Free energy of the spin-½ anisotropic XY ferromagnet in a field on the checkerboard lattice at T = 8

The infinite checkerboard lattice has sites A and B in each cell (x,y). The bonds are A–A(1,0), A–B, A–B(1,0), A–B(0,−1), A–B(1,−1), B–B(0,1) and their translates, where a bare letter means cell 0. Each site has Pauli matrices X, Y, Z, and H is the sum of −2 XᵢXⱼ − YᵢYⱼ over bonds and −Zᵢ over sites. Bound f = −T ln tr e^(−H/T) per site.

Bounds are rounded outwards (lower ones down, upper ones up). Gaps and their scale Δ come from the printed numbers, and Δ is rounded up.

Cover the lattice with copies of a tile of N sites. The product of their Gibbs states gives Nf ≤ −T ln tr e^(−H_tile/T) + ⟨cut bonds⟩ (Gibbs–Bogoliubov). For a lower bound, put bonds related by H's symmetries in one class, and divide each coupling in the tile by the share of its class that the tiles keep. H is then the mean of that tiling's symmetric images, and as f is concave in H, Nf is at least the scaled tile's free energy.

The tile 1 = A, 2 = B has these levels.
even number of ↓: on ↑↑, ↓↓, [−2, −1; −1, 2] gives −√5, √5
odd number of ↓: on ↑↓, ↓↑, [0, −3; −3, 0] gives −3, 3
The trace is e^(3/8) + e^(0.28) + e^(−0.28) + e^(−3/8) ≈ 4.221, and the cut bonds average zero, so f ≤ −5.7602. It lacks a class of bond, and so gives no lower bound.

The tile 1 = B(0,−1), 2 = A(−1,0), 3 = A, 4 = B, repeated by (2,0) and (1,1), has these levels.
even number of ↓: the characteristic polynomial has the factor E³ + 12E² − 28E − 192, and the levels are −13.018, −3.365, 0 (×3), 4.383, 6 (×2)
odd number of ↓: −9 − √13, −9 + √13, 3 − √5 (×3), 3 + √5 (×3)
With them unrounded, the trace is e^(1.63) + e^(1.58) + e^(0.67) + e^(0.42) + 3 + … ≈ 22.218, so f ≤ −6.2018. Scaling 1–2, 1–3, 2–3, 1–4, 2–4, 3–4 by 2 makes the trace e^(3.24) + e^(3.04) + e^(1.46) + e^(0.38) + 3 + … ≈ 59.145, so f ≥ −8.1600.

These are the bounds from the most compact tiles found, with times that leave out that search.
N | bonds kept | f ≥ | f ≤ | time
2 | 1 of 6 | – | −5.7602 | <0.01 s
4 | 6 of 12 | −8.1600 | −6.2018 | 0.01 s
8 | 14 of 24 | −7.7533 | −6.2818 | 0.05 s
10 | 18 of 30 | −7.6410 | −6.2913 | 0.6 s

Now order the sites by y, then x, then letter. Give each a shield, a few earlier sites, and let h be its bonds to earlier sites plus its field. By strong subadditivity, f is at least the mean over sites of ⟨h⟩ − T[S(site and shield) − S(shield)]. Each term alone is at least −T ln λmax(R), where R is e^(−h/T) traced over the site.
A has the earlier neighbours A(−1,0), B(1,−1), B(0,−1), and R has eigenvalues 2.092 (×2), 2.097 (×2), 2.180, 2.193, 2.665, 2.667. Its shield then grows by B(2,−1), B(−1,0).
B has the earlier neighbours A, A(−1,0), B(0,−1), and R has eigenvalues 2.092 (×2), 2.097 (×2), 2.180, 2.193, 2.665, 2.667. Its shield then grows by B(−1,0), B(−2,0).
So −4 ln(2.667 × 2.667) gives f ≥ −7.85. The Markov entropy decomposition instead minimizes that mean over density matrices that agree wherever their images under H's symmetries overlap, with shields grown to k sites. Its gap to the best tiling's f ≤ −6.2913 is given relative to Δ = 1.50, the most that the best lower bound lets f lie below −T ln 2.
k | unknown averages | f ≥ | gap/Δ | time
3 | 67 | −7.2140 | 62% | 0.2 s
4 | 397 | −7.0722 | 52% | 1 s
5 | 1660 | −7.0419 | 50% | 21 s

These are some uncertified averages in the density matrices that attain those bounds, with a dash where none of them holds the sites.
average | k = 3 | k = 4 | k = 5
⟨XX⟩ on A, A(1,0) | 0.526 | 0.552 | 0.549
⟨YY⟩ on A, A(1,0) | 0.121 | 0.085 | 0.084
⟨XX⟩ on A, B | 0.560 | 0.541 | 0.538
⟨YY⟩ on A, B | 0.115 | 0.104 | 0.091
⟨Z⟩ on A | 0.087 | 0.087 | 0.087
⟨XX⟩ on A, B(2,−1) | 0.689 | 0.562 | 0.528
⟨XX⟩ on A(−1,0), B(2,−1) | – | 0.808 | 0.880
⟨XX⟩ on B(1,−1), B(0,−1) | 0.798 | 0.550 | 0.535
⟨XX⟩ on B(0,−1), B(2,−1) | – | 0.711 | 0.516

With translations as the only lattice symmetry, k = 3 gives −7.3720. For comparison, the high-temperature series −T ln 2 − 8T⁻¹ − 18T⁻² − (8/3)T⁻³ is no bound. It is set beside the bounds on f here.
T | k = 3 ≥ | tiles ≤ | series
32 | −22.503 | −22.345 | −22.448
16 | −11.801 | −11.436 | −11.661
8 | −7.214 | −6.291 | −6.832
4 | −6.194 | −4.330 | −5.939
2 | −6.180 | −3.916 | −10.220